Electrons at fillings 1/6, 1/3 and 3/7 of the lowest Landau level, with Yukawa repulsion

Spin-polarized electrons on the infinite plane are confined to the lowest Landau level, with ν particles per flux quantum. Lengths are in magnetic lengths ℓ, and energies in e²/ℓ. The pair potential is v(r) = exp(−0.8r)/r, with transform v̂(k) = 2π/√(k² + 0.64). We bound ε, the least interaction energy per particle less the uniform mean field, in this projected model.

Bounds are rounded outwards: lower ones and their terms down, and upper ones (the trial states' energies) up. Gaps and percentages come from the printed numbers.

The guiding centres Rⱼ have a structure factor s = ⟨|Σⱼ exp(ik·Rⱼ)|²⟩/N ≥ 0, averaged over angles and without the mean density's peak. Write x = k² and [f] = ∫s f exp(−x/2) dx. A particle has on average aₘ = 2ν − 2(−1)ᵐ + [Lₘ] ≥ 0 partners of relative angular momentum m, with Laguerre's Lₘ(x). The statistics make aₘ = 0 for even m. With U = v̂/(4π), ε = ε₀ + [U]/2, where ε₀ = −½∫U exp(−x/2) dx = −0.365657, rounded down. Since s ≥ 0, any W ≤ U has [W] ≤ [U]. A certificate is a W whose moment the constraints bound from below. Interval arithmetic proves each inequality for all x > 0.

Those are the pair constraints. For three-fermion operators O, ⟨O†O + OO†⟩ ≥ 0 gives matrix conditions on the same unknowns. T2 is for a pair with odd m and a hole with angular momentum j about it, up to some m + j. Its diagonal is aₘ/4 + [ψ] ≥ 1, where ψ = 2(i!/(i + l)!) xˡ Lᵢ⁽ˡ⁾(x)² exp(−x/2), i = min(m, j) and l = |m − j|. T1 is for three particles, up to some total angular momentum, and starts with 3a₁ + a₃ ≥ 16 − 16/(3ν).

ν = 1/6. Use T2 for m = 3 and j = 5, with ψ = (1/10)x²(10 − 10x + (5/2)x² − (1/6)x³)² exp(−x/2).
W = 0.396L₀ + 0.07L₁ + 0.018L₂ + 0.0055L₃ + 0.002ψ = 0.4895 − 0.1225x + 0.0345x²/2 − 0.0055x³/6 + 0.002ψ ≤ U

x | 0.5 | 1 | 1.6 | 4 | 7.3 | 10 | 14.2
U | 0.4683 | 0.3904 | 0.3341 | 0.2321 | 0.1774 | 0.1533 | 0.1298
W | 0.4337 | 0.3840 | 0.3339 | 0.2170 | 0.1659 | 0.0788 | −0.0287

So [W] = 0.679 − 0.979ν + 0.07a₁ + 0.005a₃ + 0.002(a₃/4 + [ψ] − 1), and ε ≥ −0.365657 + 0.257916 = −0.107741.

ν = 1/3. Use T2 for m = 1 and j = 2, with ψ = x(2 − x)² exp(−x/2). The optimum with pair constraints alone violates it, with a₁/4 + [ψ] = 0.851.
W = 0.3743L₀ + 0.05665L₁ + 0.01L₂ + 0.0012L₃ + 0.0066ψ = 0.44215 − 0.08025x + 0.0136x²/2 − 0.0012x³/6 + 0.0066ψ ≤ U

x | 0.5 | 1 | 2.4 | 4 | 5.8 | 12.7
U | 0.4683 | 0.3904 | 0.2868 | 0.2321 | 0.1970 | 0.1369
W | 0.4095 | 0.3725 | 0.2867 | 0.2314 | 0.1968 | 0.1268

So [W] = 0.6595 − 0.8843ν + 0.055a₁ + 0.0012a₃ + 0.0066(a₁/4 + [ψ] − 1), and ε ≥ −0.36566 + 0.18236 = −0.18330.

ν = 3/7.
W = 0.372L₀ + 0.0536L₁ + 0.0123L₂ + 0.0033L₃ = 0.4412 − 0.0881x + 0.0222x²/2 − 0.0033x³/6 ≤ U

x | 0.5 | 1 | 2 | 2.9 | 4 | 6.4 | 10 | 15
U | 0.4683 | 0.3904 | 0.3077 | 0.2657 | 0.2321 | 0.1884 | 0.1533 | 0.1264
W | 0.3999 | 0.3637 | 0.3050 | 0.2656 | 0.2312 | 0.1878 | 0.1202 | −0.2391

So [W] ≥ 0.28836 + 0.0437a₁ + 0.0033(3a₁ + a₃ − 32/9), and ε ≥ −0.36566 + 0.14418 = −0.22148.

Upper bounds come from Hartree–Fock states. Uniform occupation gives νε₀, and each density wave adds its direct energy less its exchange. Laughlin's 1/p state has aₘ = 0 for m < p, so its energy is at most the largest that the constraints then allow. Each crystal starts as named and is iterated towards self-consistency, which changes its pattern where marked.

State | ν = 1/6 | ν = 1/3 | ν = 3/7
uniform occupation | −0.06094 | −0.1218 | −0.1567
stripes | −0.09023 (period 4.7) | −0.1581 (period 4) | −0.1907 (period 3.9)
triangular Wigner crystal | −0.09880 | −0.1682 | −0.1970
triangular crystal of 2-particle bubbles | −0.09530 (relaxed to a honeycomb) | −0.1453 | −0.1851
Laughlin fluid | −0.08716 (1/5 with quasiholes) | −0.1658 (1/3) | –
domains of Laughlin's 1/3 and 2/3 | – | – | −0.1771

Optimized lower bounds follow, first from the pair constraints up to a given m, and last with one group of them left out.

Constraints | ν = 1/6 | ν = 1/3 | ν = 3/7 | Time
s ≥ 0 alone | −0.36566 | −0.3657 | −0.3657 | –
m ≤ 1 | −0.12669 | −0.1910 | −0.2253 | 0.02 s
m ≤ 3 | −0.10638 | −0.1842 | −0.2237 | 0.03 s
m ≤ 5 | −0.10199 | −0.1842 | −0.2225 | 0.03 s
m ≤ 7 | −0.10096 | −0.1842 | −0.2224 | 0.04 s
m ≤ 11 | −0.10079 | −0.1836 | −0.2221 | 0.07 s
m ≤ 15 | −0.10077 | −0.1834 | −0.2221 | 0.08 s
m ≤ 19 | −0.10075 | −0.1834 | −0.2221 | 0.1 s
pairs and T1 to 15 | −0.10075 | −0.1834 | −0.2207 | 0.2 s
pairs and T2 to 4 | −0.10075 | −0.1827 | −0.2220 | 0.1 s
pairs and T2 to 10 | −0.10072 | −0.1802 | −0.2140 | 0.3 s
pairs and T1 to 15 and T2 to 16 | −0.10066 | −0.1798 | −0.2133 | 1.1 s
m ≤ 19 without the statistics' zeros | −0.10076 | −0.1840 | −0.2232 | –
m ≤ 19 without aₘ ≥ 0 | −0.16699 | −0.2068 | −0.2295 | –

With gaps relative to the best trial state's gain over uniform occupation:
At ν = 1/6, −0.10066 ≤ ε ≤ −0.09880 (4.9%); T1 and T2 close 4.6% of the gap that pairs leave.
At ν = 1/3, −0.1798 ≤ ε ≤ −0.1682 (25%); T1 and T2 close 24% of the gap that pairs leave.
At ν = 3/7, −0.2133 ≤ ε ≤ −0.1970 (40%); T1 and T2 close 35% of the gap that pairs leave.

The first amplitudes at the relaxations' optima are uncertified, and 0 means under 0.0005.

m | 1 | 3 | 5 | 7
pseudopotential Vₘ | 0.0941 | 0.0205 | 0.00747 | 0.00336
ν = 1/6: aₘ with pair constraints | 0 | 0 | 0 | 0
with T1 and T2 | 0 | 0 | 0 | 0
in the best trial state | 0.002 | 0.05 | 0.29 | 0.81
ν = 1/3: aₘ with pair constraints | 0 | 0.38 | 4.95 | 0.89
with T1 and T2 | 0 | 1.44 | 2.44 | 1.42
in the best trial state | 0.28 | 1.40 | 2.08 | 1.52
ν = 3/7: aₘ with pair constraints | 0 | 2.89 | 3.65 | 0
with T1 and T2 | 0.24 | 3.07 | 1.81 | 0.86
in the best trial state | 0.74 | 2.22 | 2.07 | 1.27